Moment hierarchy for the spin-1 Heisenberg model on a bond-depleted kagome lattice, J = (−0.5, −0.4, 1, 1)

Spins 1 sit on an infinite kagome lattice with 1/3 of its bonds removed. Its 2D cell has six sites (A1, A2, B1, B2, C1, C2), and C2(0,1) is C2 shifted by (0,1) cells. Each cell's eight bonds form four symmetry classes:
class 1, J₁ = −0.5: A1–C2, A2–C1 (making dimers)
class 2, J₂ = −0.4: A1–C1, A2–C2(0,1) (making dimers)
class 3, J₃ = 1: A1–B2(−1,0), A2–B1 (making dimers)
class 4, J₄ = 1: B1–B2, B1–B2(0,1) (making chains)
H = Σ J Sᵢ·Sⱼ counts each bond once, with ħ = 1. Bound the ground-state energy per site, e.

Bounds and proved ranges are rounded outwards (lower ends down, upper ends up). Gaps and percentages come from the printed numbers.

Let c₁, c₂, c₃, c₄ be the means of ⟨S·S⟩ over each class. Then e = −(1/6)c₁ − (2/15)c₂ + (1/3)c₃ + (1/3)c₄. Squares give a first bound. Their four-spin terms cancel by S×S = iS, and an unbonded pair is given its extreme S·S.
Let S be B1's spin, and L₃ the spin of A2 and L₄ the sum over B2, B2(0,1). For U = −3S − L₃ − 0.6 L₄ + iS×(L₃ + 0.6 L₄) and V = 3 + S·(L₃ + 0.6 L₄),
  0 ≤ U†·U + V² = 27 + 15S·L₃ + 9.72 S·L₄ + 3L₃² + 3.6 L₃·L₄ + 1.08 L₄².
On average S·L₃ = c₃, S·L₄ = 2c₄, L₃² = 2, L₃·L₄ ≤ 2 and L₄² ≤ 6, so 15c₃ + 19.44 c₄ ≥ −46.68.
Multiplying by 0.01715 gives e ≥ −0.80057 + R, with the remainder R = −0.16667 c₁ − 0.13334 c₂ + 0.07609 c₃ − 0.00007 c₄ (rounded away from zero). Since c₁ ≤ 1, c₂ ≤ 1, c₃ ≥ −2 and c₄ ≤ 1, R ≥ −0.45226. So e ≥ −1.2529.

Any state bounds e from above. These repeat a unit along the given cell vectors, perhaps with commuting or disjoint gates on top, so that interval arithmetic can evaluate them on the infinite lattice.
optimized unit | repeated by | e ≤
twelve unentangled spins | (2,0) (0,1) | −0.9666
twelve spins with 16 commuting gates exp(−iθSᶻSᶻ), one a bond, in local axes | (2,0) (0,1) | −1.1033
two 10-site and four 1-site clusters | (2,0) (0,2) | −1.1074
two 10-site and four 1-site clusters joined by six 3-site and one 2-site gate | (2,1) (0,2) | −1.1271

The matrix ⟨P†Q⟩ over any list of operators is positive semidefinite in every state. A ground state averaged over symmetries keeps its energy, so entries can be equated under translations and 2 point operations, and many vanish or coincide by spin symmetries and time reversal. Optimizing over the remaining entries, or moments, is a semidefinite program, whose dual certificate is verified in interval arithmetic. Lists are centred on A1, B1 and C1, with 1 included, and reach is the sum of an operator's sites' distances from the centre, in bonds. For example, with A1, C2, C1 as sites 0 to 2, the matrix's real part, summed over components, includes
P \ Q | S₀ | S₁ | S₂ | iS₀×S₁ | iS₀×S₂
S₀ | 2 | c₁ | c₂ | −c₁ | −c₂
S₁ | c₁ | 2 | ⟨S₁·S₂⟩ | c₁ | 0
S₂ | c₂ | ⟨S₁·S₂⟩ | 2 | 0 | c₂
iS₀×S₁ | −c₁ | c₁ | 0 | 4 − c₁ − ⟨(S₀·S₁)²⟩ | 2⟨S₁·S₂⟩ − Re⟨(S₀·S₁)(S₀·S₂)⟩
iS₀×S₂ | −c₂ | 0 | c₂ | 2⟨S₁·S₂⟩ − Re⟨(S₀·S₁)(S₀·S₂)⟩ | 4 − c₂ − ⟨(S₀·S₂)²⟩

rung | operators added (how many at each centre) | moments | e ≥ | relative gap to −1.1271 | uncertified c₁, c₂, c₃, c₄ | seconds
1 | Sᵢ to reach 1 (4+4+3) | 11 | −1.9334 | 72% | 2.00, 2.00, −2.00, −2.00 | <0.1
2 | Sᵢ to reach 4 (27+33+23) | 163 | −1.9334 | 72% | 2.00, 2.00, −2.00, −2.00 | <0.1
3 | Sᵢ·Sⱼ on bonds to reach 5 (15+19+12) | 278 | −1.9334 | 72% | 2.00, 2.00, −2.00, −2.00 | <0.1
4 | Sᵢ×Sⱼ on bonds to reach 5 (15+19+12) | 486 | −1.1663 | 3.5% | 0.95, 0.94, −1.46, −1.19 | 0.2
5 | rank-2 SᵢSⱼ on bonds to reach 5 (15+19+12) | 486 | −1.1663 | 3.5% | 0.95, 0.94, −1.46, −1.19 | 0.2
6 | products of spins two steps apart to reach 2 (21+27+15) | 1020 | −1.1483 | 1.9% | 0.94, 0.93, −1.43, −1.18 | 0.7
7 | three-spin products to reach 2 (12+12+4) | 1345 | −1.1451 | 1.6% | 0.93, 0.93, −1.42, −1.18 | 1
8 | Sᵢ to reach 5 (41+49+37); Sᵢ·Sⱼ on bonds to reach 7 (29+35+24); Sᵢ×Sⱼ on bonds to reach 7 (29+35+24); rank-2 SᵢSⱼ on bonds to reach 7 (29+35+24); products of spins two steps apart to reach 4 (48+66+39); three-spin products to reach 5 (32+48+28) | 4328 | −1.1401 | 1.2% | 0.93, 0.93, −1.41, −1.17 | 18
Rank 2 is the symmetric traceless part of the tensor product, and pairs two steps apart get all three products. Three-spin products live on connected triples, as Sᵢ(Sⱼ·Sₖ) and Sᵢ·(Sⱼ×Sₖ). The levels of a bond require −c₁ ≥ −1, but rungs 1, 2 and 3 have −2.00, −2.00 and −2.00. Rung 4 has −0.95.

Starting from rung 7's −1.1451, each group of operators is either dropped or extended by one shell, and the extensions' gains were used to choose rung 8:
operators | e ≥ if dropped | next reach (how many) | moments | e ≥ if extended
Sᵢ | −1.1801 | 5 (41+49+37) | 1751 | −1.1442
Sᵢ·Sⱼ on bonds | −1.1522 | 7 (29+35+24) | 1575 | −1.1451
Sᵢ×Sⱼ on bonds | −1.1803 | 7 (29+35+24) | 1805 | −1.1437
rank-2 SᵢSⱼ on bonds | −1.1451 | 7 (29+35+24) | 2035 | −1.1451
products of spins two steps apart | −1.1538 | 4 (48+66+39) | 2134 | −1.1439
three-spin products | −1.1483 | 3 (28+36+20) | 1801 | −1.1429
Dropping Sᵢ×Sⱼ on bonds costs most, 0.0352 or 196% of that rung's gap. Of the extensions that were run, that of three-spin products gains most, 0.0022 or 12% of that rung's gap.

Rung 8 raises the −1.2529 worked out above to −1.1401, with a separate certificate that isn't printed. So −1.1401 ≤ e ≤ −1.1271, which is 0.1605 to 0.1735 below the unentangled state's −0.9666. Quantum Monte Carlo on 960 sites at temperature 1/20 gives an uncertified −1.1298 ± 0.0002, 79% of the way from the lower bound to the upper. Minimizing and maximizing a mean under rung 7 and e ≤ −1.1271 bounds it too.
symmetry-averaged mean | rung 8, uncertified | best trial state | proved range
c₁ | 0.933 | 0.937 | 0.785 to 0.993
c₂ | 0.927 | 0.919 | 0.751 to 0.992
c₃ | −1.413 | −1.390 | not run
c₄ | −1.169 | −1.156 | −1.302 to −0.996
S·S on A1–B1(−1,−1) (2 steps) | 0.912 | not run | 0.765 to 0.983
S·S on A1–B1(−1,0) (2 steps) | 0.911 | not run | 0.765 to 0.983
S·S on A1–C1(0,−1) (3 steps) | 0.913 | not run | ≥ 0.503
S·S on A1–C2(0,1) (3 steps) | 0.915 | not run | not run
S·S on A1–A1(0,1) (4 steps) | 0.898 | not run | not run

At other values of J₄, rung 7 and a state with commuting gates, its repeating unit and angles chosen afresh for each row, give these bounds, beside the rung's uncertified means:
J₄ | e ≥ | e ≤ | relative gap | c₁ | c₂ | c₃ | c₄ | S·S on A1–B1(−1,−1)
0.25 | −0.8843 | −0.8440 | 4.8% | 0.87 | 0.85 | −1.67 | −0.82 | 0.74
0.5 | −0.9611 | −0.9235 | 4.1% | 0.90 | 0.89 | −1.57 | −1.01 | 0.85
0.75 | −1.0497 | −1.0109 | 3.8% | 0.92 | 0.91 | −1.49 | −1.11 | 0.90
1.25 | −1.2451 | −1.1991 | 3.8% | 0.94 | 0.94 | −1.36 | −1.22 | 0.92
1.5 | −1.3482 | −1.2971 | 3.9% | 0.95 | 0.95 | −1.31 | −1.25 | 0.92
2 | −1.5611 | −1.4978 | 4.2% | 0.96 | 0.96 | −1.22 | −1.30 | 0.92